Lowest level of a polyomino of 15 squares with free, attractive and hard walls

· A · · ·
B C D E ·
F G H I J
K L M N O

In the union of these 15 unit squares, a particle has the energy ∫|∇ψ|² + ∮αψ², so that ∂ψ/∂n + αψ = 0 on the boundary. Here α = ∞ (hard, ψ = 0) along the left of A and the right of A; α = −1 along the left of BFK, the top of B and the top of J; and α = 0 (free, or Neumann) on every other wall. Bound the lowest eigenvalue λ, in the continuum, and decide its sign. How does λ respond to a change of one wall?

Bounds are rounded outwards (lower ones down, upper ones up). Gaps come from the printed numbers.

Along a straight run of squares, the energy per unit probability is at least the lowest level of an interval with the same length and end coefficients.

direction | runs | length | α at the ends | level ≥
along x | A | 1 | ∞, ∞ | 9.869
along x | BCDE | 4 | −1, 0 | −1.002
along x | FGHIJ, KLMNO | 5 | −1, 0 | −1.001
along y | ACGL | 4 | 0, 0 | 0
along y | BFK | 3 | −1, 0 | −1.010
along y | DHM, EIN | 3 | 0, 0 | 0
along y | JO | 2 | −1, 0 | −1.067

No square's two runs are cheaper than J's, so slicing gives λ ≥ −2.068.

From above, try a piecewise bilinear ψ with these corner values:

 ·  0  0  ·  ·  ·
15  0  0  0  0  ·
 6  2  0  0  0  0
 4  1  0  0  0  0
 3  1  0  0  0  0

Summed over A to O, ∫|∇ψ|² = (0 + 736 + 16 + 0 + 0 + 88 + 16 + 0 + 0 + 0 + 40 + 6 + 0 + 0 + 0)/6 = 451/3 and ∫ψ² = (0 + 1528 + 16 + 0 + 0 + 424 + 28 + 0 + 0 + 0 + 202 + 12 + 0 + 0 + 0)/36 = 1105/18. The integral of ψ² is 689/3 where α = −1. So λ ≤ −84/65 ≤ −1.292.

Hersch's method gives each shared edge its own number p, and adds p∫ψ² over that edge to the energy on one side and −p∫ψ² on the other, which changes nothing in total. Each square then separates into intervals with these Robin coefficients at their ends (α at walls), and λ is at least the lowest square's level. The table gives each interval's two coefficients and its ground state, with rounded constants and coordinates measured within the square, and adds up the exact levels, each rounded down.

square | x ends: ground state | y ends: ground state | level ≥
A | (∞, ∞): sin(πx) | (−3.4, 0): cosh(3.41(1−y)) | 9.869 − 11.611 = −1.742
B | (−1, 2.1): sinh(0.861(1−x) + 0.44) | (0.8, −1): cosh(1.03y + 1.0) | −0.741 − 1.067 = −1.808
C | (−2.1, 1.3): cosh(2.11(1−x) + 0.72) | (0.9, 3.4): sin(1.63(1−y) + 0.45) | −4.472 + 2.653 = −1.819
D | (−1.3, 1.2): cosh(1.31(1−x) + 1.6) | (−0.1, 0): cosh(0.322(1−y)) | −1.712 − 0.104 = −1.816
E | (−1.2, 0): cosh(1.37(1−x)) | (0.2, 0): cos(0.433(1−y)) | −1.869 + 0.187 = −1.682
F | (−1, 1): exp(−x) | (0.6, −0.8): cosh(0.852y + 0.88) | −1.000 − 0.727 = −1.727
G | (−1, 1.5): sinh(0.929(1−x) + 0.72) | (0.6, −0.9): cosh(0.963y + 0.73) | −0.864 − 0.928 = −1.792
H | (−1.5, 1.2): cosh(1.52(1−x) + 1.1) | (0.6, 0.1): cos(0.782y − 0.65) | −2.302 + 0.611 = −1.691
I | (−1.2, 0.4): cosh(1.30(1−x) + 0.32) | (0.2, −0.2): exp(0.2y) | −1.687 − 0.040 = −1.727
J | (−0.4, 0): cosh(0.678(1−x)) | (0.3, −1): cosh(1.13y + 0.27) | −0.460 − 1.275 = −1.735
K | (−1, 1): exp(−x) | (0, −0.6): cosh(0.861y) | −1.000 − 0.742 = −1.742
L | (−1, 1): exp(−x) | (0, −0.6): cosh(0.861y) | −1.000 − 0.742 = −1.742
M | (−1, 1.2): sinh(0.970(1−x) + 1.1) | (0, −0.6): cosh(0.861y) | −0.941 − 0.742 = −1.683
N | (−1.2, 1): cosh(1.22(1−x) + 1.2) | (0, −0.2): cosh(0.463y) | −1.491 − 0.215 = −1.706
O | (−1, 0): cosh(1.20(1−x)) | (0, −0.3): cosh(0.577y) | −1.440 − 0.333 = −1.773

Hence λ ≥ −1.819, set by C. Subdividing tightens this. Each row below uses the optimal p on its grid for the lower bound, and Rayleigh–Ritz with piecewise biquadratic functions for the upper one. The best trial state's kinetic energy is 2.43. Graded parts grow as 1:3:5:… from both ends.

parts per side | numbers p | functions | lower | upper | gap/kinetic energy | time
1 | 21 | 73 | −1.794 | −1.532 | 11% | 9 ms
2 equal | 102 | 267 | −1.757 | −1.580 | 7.3% | 20 ms
4 graded | 444 | 1015 | −1.705 | −1.621 | 3.5% | 60 ms
8 graded | 1848 | 3951 | −1.675 | −1.637 | 1.6% | 0.2 s
16 graded | 7536 | 15583 | −1.660 | −1.643 | 0.70% | 1.0 s

The attraction pulls λ below zero, which the bilinear trial state is the first to prove.

With a single wall changed, the same two methods give these enclosures of λ, for seven of the ten walls.

wall | α | lower | upper
right of A | ∞ → 0 | −1.669 | −1.645
left of A | ∞ → 0 | −1.761 | −1.758
top of J | −1 → 0 | −1.665 | −1.641
top of B | −1 → 0 | −0.9320 | −0.9269
left of BFK | −1 → 0 | −0.3147 | −0.3120
right of E | 0 → ∞ | −1.664 | −1.641
top of A | 0 → ∞ | −1.665 | −1.641